Completing the square for a sextic single well

(a) A particle on the line has H = −d²/dx² + V with V = x⁶/4 + x⁴/2 + x³/2 (ħ²/2m = 1). E₀ is its lowest energy. Bound E₀ from below by factorizing H, and from above by a trial state.
(b) As in (a), with V = x⁶/2 + x⁴/2 + x³/2.
(c) As in (a), with V = 4x⁶ + x⁴/2 + x³/2.

Bounds are rounded outwards (lower ones down, upper ones up). Gaps, and the percentages by which bounds miss, come from the rounded numbers as printed.

(a) For real W(x), integrating ‖ψ′ + Wψ‖² by parts gives H = A†A + U, with A = d/dx + W and U = V + W′ − W². As A†A ≥ 0, E₀ ≥ inf U, and a number lies under U if the difference can be written with no negative term.

With W = ax, U = x⁶/4 + x⁴/2 + x³/2 − a²x² + a, and inf U is largest near a = 0.691. For W = x/2,
  W′ = 1/2 and W² = x²/4
  U = x⁶/4 + x⁴/2 + x³/2 − x²/4 + 1/2
  U − 1/3 = x⁶/4 + x⁴/2 + x³/2 − x²/4 + 1/6 = (x + 3/4)²[(1/4)x²(x − 3/4)² + (25/32)(x − 43/100)² + 2227/25600] + (1/128)(x + 63/32)² + 2437/393216 ≥ 0
so E₀ ≥ 1/3 > 0.333.

With W = bx³ + ax, U = (1/4 − b²)x⁶ + (1/2 − 2ab)x⁴ + x³/2 + (3b − a²)x² + a, and inf U is largest near a = 0.790 and b = 0.360. For W = 2x³/5 + 23x/30,
  W′ = 6x²/5 + 23/30 and W² = 4x⁶/25 + 46x⁴/75 + 529x²/900
  U = 9x⁶/100 − 17x⁴/150 + x³/2 + 551x²/900 + 23/30
  U − 23/30 = 9x⁶/100 − 17x⁴/150 + x³/2 + 551x²/900 = x²(x + 4/3)²[(9/100)(x − 4/3)² + 283/1540] + (529/23100)x²(x + 5/23)² ≥ 0
so E₀ ≥ 23/30 > 0.766.

Upper bound. The mean energy of any trial state is at least E₀. Take ψ = φ = e^(−3(x + 1/6)²/4), so that ψ′/φ = −3x/2 − 1/4. Averaging over the normalized φ², x is Gaussian with mean −1/6 and variance 1/3, so ⟨x⟩ = −1/6, ⟨x²⟩ = 13/36, ⟨x³⟩ = −37/216, ⟨x⁴⟩ = 505/1296 and ⟨x⁶⟩ = 32581/46656. Then
  kinetic = ⟨9x²/4 + 3x/4 + 1/16⟩ = 13/16 − 1/8 + 1/16 = 3/4
  potential = ⟨x⁶/4 + x⁴/2 + x³/2⟩ = 32581/186624 + 505/2592 − 37/432 = 52957/186624
and E₀ ≤ 3/4 + 52957/186624 < 1.034.

So 0.766 ≤ E₀ ≤ 1.034, a gap of 27% of the zero-point energy (1.01). Numerically (uncertified) E₀ ≈ 0.9810. On the same scale the lower bounds 0.333 and 0.766 miss it by 64% and 21%, and the upper by 5.2%. In the numerical state, and for the last W, ⟨A†A⟩ makes up 18% of E₀ − 23/30 and ⟨U − 23/30⟩ the other 82%.

(b) With W = ax, U = x⁶/2 + x⁴/2 + x³/2 − a²x² + a, and inf U is largest near a = 0.794. For W = x/2,
  W′ = 1/2 and W² = x²/4
  U = x⁶/2 + x⁴/2 + x³/2 − x²/4 + 1/2
  U − 19/50 = x⁶/2 + x⁴/2 + x³/2 − x²/4 + 3/25 = (x + 2/3)²[(1/2)x²(x − 2/3)² + (17/18)(x − 41/102)² + 4555/56916] + (25/2232)(x + 274/225)² ≥ 0
so E₀ ≥ 19/50 = 0.38.

With W = bx³ + ax, U = (1/2 − b²)x⁶ + (1/2 − 2ab)x⁴ + x³/2 + (3b − a²)x² + a, and inf U is largest near a = 0.911 and b = 0.468. For W = 9x³/20 + 9x/10,
  W′ = 27x²/20 + 9/10 and W² = 81x⁶/400 + 81x⁴/100 + 81x²/100
  U = 119x⁶/400 − 31x⁴/100 + x³/2 + 27x²/50 + 9/10
  U − 9/10 = 119x⁶/400 − 31x⁴/100 + x³/2 + 27x²/50 = x²(x + 1)²[(119/400)(x − 1)² + 529/2200] + (49/1100)x²(x + 3/14)² ≥ 0
so E₀ ≥ 9/10 = 0.9.

With W = kx³ + bx + a, U = (1/2 − k²)x⁶ + (1/2 − 2bk)x⁴ + (1/2 − 2ak)x³ + (3k − b²)x² − 2abx + b − a², and inf U is largest near a = 0.117, b = 1.04 and k = 0.456. For W = 5x³/12 + x + 1/12,
  W′ = 5x²/4 + 1 and W² = 25x⁶/144 + 5x⁴/6 + 5x³/72 + x² + x/6 + 1/144
  U = 47x⁶/144 − x⁴/3 + 31x³/72 + x²/4 − x/6 + 143/144
  U − 35/36 = (x + 1)²[(47/144)(x² − x + 1/6)² + (91/432)(x − 43/182)² + 1/117936] ≥ 0
so E₀ ≥ 35/36 > 0.972.

Upper bound. Take ψ = φ = e^(−5x²/6), so that ψ′/φ = −5x/3. Averaging over the normalized φ², x is Gaussian with mean 0 and variance 3/10, so ⟨x²⟩ = 3/10, ⟨x³⟩ = 0, ⟨x⁴⟩ = 27/100 and ⟨x⁶⟩ = 81/200. Then
  kinetic = ⟨25x²/9⟩ = 5/6
  potential = ⟨x⁶/2 + x⁴/2 + x³/2⟩ = 81/400 + 27/200 = 27/80
and E₀ ≤ 5/6 + 27/80 = 281/240 < 1.171.

So 0.972 ≤ E₀ ≤ 1.171, a gap of 18% of the zero-point energy (1.12). Numerically (uncertified) E₀ ≈ 1.0962. On the same scale the lower bounds 0.380, 0.900 and 0.972 miss it by 64%, 18% and 11%, and the upper by 6.7%. In the numerical state, and for the last W, ⟨A†A⟩ makes up 11% of E₀ − 35/36 and ⟨U − 35/36⟩ the other 89%.

(c) With W = ax, U = 4x⁶ + x⁴/2 + x³/2 − a²x² + a, and inf U is largest near a = 1.30. For W = x,
  W′ = 1 and W² = x²
  U = 4x⁶ + x⁴/2 + x³/2 − x² + 1
  U − 3/4 = 4x⁶ + x⁴/2 + x³/2 − x² + 1/4 = (x − 1/2)²[4x²(x + 1/2)² + (5/2)(x + 3/5)²] + (9/40)(x + 1/3)² ≥ 0
so E₀ ≥ 3/4 = 0.75.

With W = bx³ + ax, U = (4 − b²)x⁶ + (1/2 − 2ab)x⁴ + x³/2 + (3b − a²)x² + a, and inf U is largest near a = 1.50 and b = 1.19. For W = 7x³/6 + 3x/2,
  W′ = 7x²/2 + 3/2 and W² = 49x⁶/36 + 7x⁴/2 + 9x²/4
  U = 95x⁶/36 − 3x⁴ + x³/2 + 5x²/4 + 3/2
  U − 3/2 = 95x⁶/36 − 3x⁴ + x³/2 + 5x²/4 = (95/36)x²(x² − 5/8)² + (43/144)x²(x + 36/43)² + 979x²/99072 ≥ 0
so E₀ ≥ 3/2 = 1.5.

Upper bound. Take ψ = φ = e^(−3x²/2), so that ψ′/φ = −3x. Averaging over the normalized φ², x is Gaussian with mean 0 and variance 1/6, so ⟨x²⟩ = 1/6, ⟨x³⟩ = 0, ⟨x⁴⟩ = 1/12 and ⟨x⁶⟩ = 5/72. Then
  kinetic = ⟨9x²⟩ = 3/2
  potential = ⟨4x⁶ + x⁴/2 + x³/2⟩ = 5/18 + 1/24 = 23/72
and E₀ ≤ 3/2 + 23/72 = 131/72 < 1.82.

So 1.50 ≤ E₀ ≤ 1.82, a gap of 19% of the zero-point energy (1.68). Numerically (uncertified) E₀ ≈ 1.675. On the same scale the lower bounds 0.75 and 1.50 miss it by 55% and 10%, and the upper by 8.6%. In the numerical state, and for the last W, ⟨A†A⟩ makes up 9% of E₀ − 3/2 and ⟨U − 3/2⟩ the other 91%.